Quantum Max Cut on a polyhedron of 8 triangles and 6 quadrilaterals

On 12 qubits, hᵢⱼ = (1 − SWAPᵢⱼ)/2 projects on a singlet. Bound the top eigenvalue λ of Σ hᵢⱼ over the 24 edges 1–2, 1–3, 1–6, 2–3, 2–5, 3–4, 4–5, 4–6, 4–10, 5–6, 5–9, 6–7, 7–8, 7–9, 7–10, 7–12, 8–9, 8–11, 8–12, 9–10, 9–11, 10–11, 10–12, 11–12.

Bounds are rounded outwards (lower ones down, upper ones up). Percentages come from the printed bounds, and the share of λ that the matching achieves is rounded down.

Any state's score bounds λ from below. A maximum cut, {1,2,4,7,9,11,12} | {3,5,6,8,10}, misses 1–2, 5–6, 7–9, 7–12, 9–11, 11–12, and scores 18/2 as a product state. Singlets on the matching 1–6, 2–3, 4–10, 5–9, 7–12, 8–11 leave 1/4 on the other edges, and score 6 + 18/4 = 10.5.

From above, a star of d edges has Σh ≤ (d+1)/2, so the positive parts of 2⟨h⟩ − 1 form a fractional matching. Its dual, yᵢ + yⱼ ≥ 1 with y = 1/2 on every vertex, gives λ ≤ (24 + 6)/2 = 15.

Squares of Hermitian operators are nonnegative, and expand by h² = h and {hᵢⱼ, hᵢₖ} = (hᵢⱼ + hᵢₖ − hⱼₖ)/2. Images are under the 6 symmetries generated by (2 3)(4 5)(8 12)(9 10) and (1 2)(5 6)(7 9)(11 12).
  (8 − 5h₁,₆ − 2(h₄,₆ + h₅,₆) − 3h₆,₇)² = 64 − 37.5h₁,₆ − 18(h₄,₆ + h₅,₆) − 25.5h₆,₇ − 5(h₁,₄ + h₁,₅) − 7.5h₁,₇ − 2h₄,₅ − 3(h₄,₇ + h₅,₇), weight 4, 3 images
  (7 − 2h₄,₁₀ − 3(h₇,₁₀ + h₉,₁₀ + h₁₀,₁₁ + h₁₀,₁₂))² = 49 − 12h₄,₁₀ − 16.5(h₇,₁₀ + h₉,₁₀ + h₁₀,₁₁ + h₁₀,₁₂) − 3(h₄,₇ + h₄,₉ + h₄,₁₁ + h₄,₁₂) − 4.5(h₇,₉ + h₇,₁₁ + h₇,₁₂ + h₉,₁₁ + h₉,₁₂ + h₁₁,₁₂), weight 4, 3 images
  (3 − 2(h₁,₂ + h₁,₃ + h₂,₃))² = 9 − 6(h₁,₂ + h₁,₃ + h₂,₃), weight 25
  (3 − 2(h₇,₈ + h₇,₁₂ + h₈,₁₂))² = 9 − 6(h₇,₈ + h₇,₁₂ + h₈,₁₂), weight 11, 3 images
  (3 − 2(h₈,₁₁ + h₈,₁₂ + h₁₁,₁₂))² = 9 − 6(h₈,₁₁ + h₈,₁₂ + h₁₁,₁₂), weight 11
The weighted sum is ≥ 0, with constant 3×4×64 + 3×4×49 + 25×9 + 3×11×9 + 11×9 = 1977. Dropping non-edges, each coefficient of −h should reach 150:
  1–2, 1–3, 2–3: 25×6 = 150
  1–6, 2–5, 3–4: 4×37.5 = 150
  4–5, 4–6, 5–6: 4×2 + 2×4×18 = 152
  4–10, 5–9, 6–7: 4×25.5 + 4×12 = 150
  7–8, 7–12, 8–9, 9–11, 10–11, 10–12: 4×4.5 + 4×16.5 + 11×6 = 150
  7–9, 7–10, 9–10: 4×4.5 + 2×4×16.5 = 150
  8–11, 8–12, 11–12: 4×4.5 + 2×11×6 = 150
So λ ≤ 1977/150 = 13.18.

Diagonalization certifies 12.40476 ≤ λ ≤ 12.40477. Measured from the lower end, the stars are 21% off and these squares 6.2%. At level k of a hierarchy, a semidefinite program finds the best sum of squares of degree-k polynomials in Paulis or swaps:
  Pauli level 1 (16 moments): λ ≤ 17.2501, 39% off
  swap level 1 (286 moments): λ ≤ 12.5982, 1.6% off
  Pauli level 2 (286 moments, 0.2 s): λ ≤ 12.4924, 0.71% off
  swap level 1 plus products of two edges (1783 moments, 8 s): λ ≤ 12.40477, <0.001% off

Uncertified ⟨h⟩ at swap level 1 (in brackets, the top eigenstate), for one edge of each symmetry class: 0.48 (0.46) on 1–2, 0.77 (0.80) on 1–6, 0.43 (0.44) on 4–5, 0.58 (0.51) on 4–10, 0.49 (0.48) on 7–8, 0.45 (0.47) on 7–9, 0.50 (0.50) on 8–11.

Total spin 6 scores 0. For each lower total spin S, the top eigenvalue, and its bound from swap level 1 with ⟨hS²⟩ = S(S+1)⟨h⟩ imposed:
  S = 5, irrep [11,1], dimension 12 − 1 = 11: x/2 ≈ 3.531, where x⁴ − 20x³ + 146x² − 461x + 531 = 0; bound 3.608
  S = 4, irrep [10,2], dimension 66 − 12 = 54: 6.404; bound 6.729
  S = 3, irrep [9,3], dimension 220 − 66 = 154: 8.768; bound 9.176
  S = 2, irrep [8,4], dimension 495 − 220 = 275: 10.568; bound 10.957
  S = 1, irrep [7,5], dimension 792 − 495 = 297: 11.709; bound 12.110
  S = 0, irrep [6,6], dimension 924 − 792 = 132: 12.405; bound 12.589
Only S = 0 has a bound reaching λ.

By the printed squares alone, the matching achieves 10.5/13.18 ≥ 79.6% of λ.